Temple's inequality by Wick ordering in two dimensions

(a) A particle in two dimensions has H = −∇² + V with V = x⁴/2 + y⁴/5 − x²y/10 + xy²/10 + x² + 4y² (ħ²/2m = 1). E₀ is its lowest energy. Enclose E₀ from the mean and variance of H in a Gaussian.
(b) As in (a), with V = x⁴/2 + y⁴ − x²y/10 + xy²/10 + x² + 4y².
(c) As in (a), with V = x⁴/2 + 2y⁴ − x²y/10 + xy²/10 + x² + 4y².

Bounds are rounded outwards (lower ones down, upper ones up), and energy variances are rounded up. Gaps and percentages come from the rounded numbers as printed.

(a) The ground state is unchanged by every reversal of coordinates that keeps V; let E₁ be the next such level. With V₀ = 9x²/4 + 4y²,
  V − V₀ = (1/2)(x² − y²/10 − 13/10)² + (39/200)(y² + 10x/39 − 1/3)² + (1/10)(xy − x/2)² + (19/1560)(x + 26/19)² − 169/190
V₀'s first such excited state is the one that grows as x times its Gaussian, at 3/2 + 2 + 3 = 13/2, so E₁ ≥ 13/2 − 169/190 > 28/5 = ρ. If E₁ ≥ ρ, then (H − E₀)(H − ρ) ≥ 0, so a state of mean energy η < ρ and variance σ² gives Temple's bounds η − σ²/(ρ − η) ≤ E₀ ≤ η.

If a Gaussian φ² gives x the variance α, the Wick powers :x²: = x² − α, :x³: = x³ − 3αx and :x⁴: = x⁴ − 6αx² + 3α² are orthogonal, with ⟨(:xⁿ:)²⟩ = n!αⁿ. Mixed powers are their products. In them, the constant term of Hφ/φ is η and the rest gives σ².

Take φ = e^(−3x²/4 − y²), with variances (1/3, 1/4). Then
  Hφ/φ = x⁴/2 + y⁴/5 − x²y/10 + xy²/10 − 5x²/4 + 7/2
    = (1/2):x⁴: + (1/5):y⁴: − (1/10):x²y: + (1/10):xy²: − (1/4):x²: + (3/10):y²: + (1/40):x: − (1/30):y: + 263/80
  σ² = (1/2)²(8/27) + (1/5)²(3/32) + (1/10)²(1/18) + (1/10)²(1/24) + (1/4)²(2/9) + (3/10)²(1/8) + (1/40)²(1/3) + (1/30)²(1/4) ≤ 0.105
with 71% of that from :x⁴:. So η = 263/80 and E₀ ≥ 263/80 − 0.105/(28/5 − 263/80) = 47983/14800 > 3.242.

So 3.242 ≤ E₀ ≤ 3.288, a gap of 1.4% of the zero-point energy. Numerically (uncertified) E₀ ≈ 3.2776. On the same scale the lower bound misses it by 1.1%, and the upper by 0.32%.

(b) With V₀ = 9x²/4 + 4y²,
  V − V₀ = (1/2)(x² − y²/4 − y/10 − 5/4)² + (31/32)(y² − 2y/155 − 9/31)² + (1/4)(xy + y/5)² + (182/775)(y − 205/728)² − 2567/2912
V₀'s first such excited state is the one that grows as x times its Gaussian, at 3/2 + 2 + 3 = 13/2, so E₁ ≥ 13/2 − 2567/2912 > 28/5 = ρ.

Take φ = e^(−3x²/4 − 5y²/4), with variances (1/3, 1/5). Then
  Hφ/φ = x⁴/2 + y⁴ − x²y/10 + xy²/10 − 5x²/4 − 9y²/4 + 4
    = (1/2):x⁴: + :y⁴: − (1/10):x²y: + (1/10):xy²: − (1/4):x²: − (21/20):y²: + (1/50):x: − (1/30):y: + 171/50
  σ² = (1/2)²(8/27) + (24/625) + (1/10)²(2/45) + (1/10)²(2/75) + (1/4)²(2/9) + (21/20)²(2/25) + (1/50)²(1/3) + (1/30)²(1/5) ≤ 0.216
with 41% of that from :y²:. So η = 171/50 and E₀ ≥ 171/50 − 0.216/(28/5 − 171/50) = 18099/5450 > 3.320.

Take φ = e^(−3x²/4 − 9y²/8), with variances (1/3, 2/9). Then
  Hφ/φ = x⁴/2 + y⁴ − x²y/10 + xy²/10 − 5x²/4 − 17y²/16 + 15/4
    = (1/2):x⁴: + :y⁴: − (1/10):x²y: + (1/10):xy²: − (1/4):x²: + (13/48):y²: + (1/45):x: − (1/30):y: + 737/216
  σ² = (1/2)²(8/27) + (128/2187) + (1/10)²(4/81) + (1/10)²(8/243) + (1/4)²(2/9) + (13/48)²(8/81) + (1/45)²(1/3) + (1/30)²(2/9) ≤ 0.155
with 48% of that from :x⁴:. So η = 737/216 and E₀ ≥ 737/216 − 0.155/(28/5 − 737/216) > 3.341.

So 3.341 ≤ E₀ ≤ 3.413, a gap of 2.1% of the zero-point energy. Numerically (uncertified) E₀ ≈ 3.4005. On the same scale the lower bounds 3.320 and 3.341 miss it by 2.4% and 1.7%, and the upper bounds 3.420 and 3.413 by 0.57% and 0.37%.

(c) With V₀ = 9x²/4 + 4y²,
  V − V₀ = (1/2)(x² − y²/4 − y/10 − 5/4)² + (63/32)(y² − 2y/315 − 1/7)² + (1/4)(xy + y/5)² + (74/315)(y − 81/296)² − 4967/5920
V₀'s first such excited state is the one that grows as x times its Gaussian, at 3/2 + 2 + 3 = 13/2, so E₁ ≥ 13/2 − 4967/5920 > 28/5 = ρ.

Take φ = e^(−x² − 3y²/2), with variances (1/4, 1/6). Then
  Hφ/φ = x⁴/2 + 2y⁴ − x²y/10 + xy²/10 − 3x² − 5y² + 5
    = (1/2):x⁴: + 2:y⁴: − (1/10):x²y: + (1/10):xy²: − (9/4):x²: − 3:y²: + (1/60):x: − (1/40):y: + 353/96
  σ² = (1/2)²(3/32) + 2²(1/54) + (1/10)²(1/48) + (1/10)²(1/72) + (9/4)²(1/8) + 3²(1/18) + (1/60)²(1/4) + (1/40)²(1/6) ≤ 1.24
with 51% of that from :x²:. So η = 353/96 and E₀ ≥ 353/96 − 1.24/(28/5 − 353/96) > 3.032.

Take φ = e^(−3x²/4 − 5y²/4), with variances (1/3, 1/5). Then
  Hφ/φ = x⁴/2 + 2y⁴ − x²y/10 + xy²/10 − 5x²/4 − 9y²/4 + 4
    = (1/2):x⁴: + 2:y⁴: − (1/10):x²y: + (1/10):xy²: − (1/4):x²: + (3/20):y²: + (1/50):x: − (1/30):y: + 177/50
  σ² = (1/2)²(8/27) + 2²(24/625) + (1/10)²(2/45) + (1/10)²(2/75) + (1/4)²(2/9) + (3/20)²(2/25) + (1/50)²(1/3) + (1/30)²(1/5) ≤ 0.245
with 63% of that from :y⁴:. So η = 177/50 and E₀ ≥ 177/50 − 0.245/(28/5 − 177/50) = 35237/10300 > 3.421.

So 3.421 ≤ E₀ ≤ 3.540, a gap of 3.4% of the zero-point energy. Numerically (uncertified) E₀ ≈ 3.5255. On the same scale the lower bounds 3.032 and 3.421 miss it by 14% and 3.0%, and the upper bounds 3.678 and 3.540 by 4.3% and 0.41%.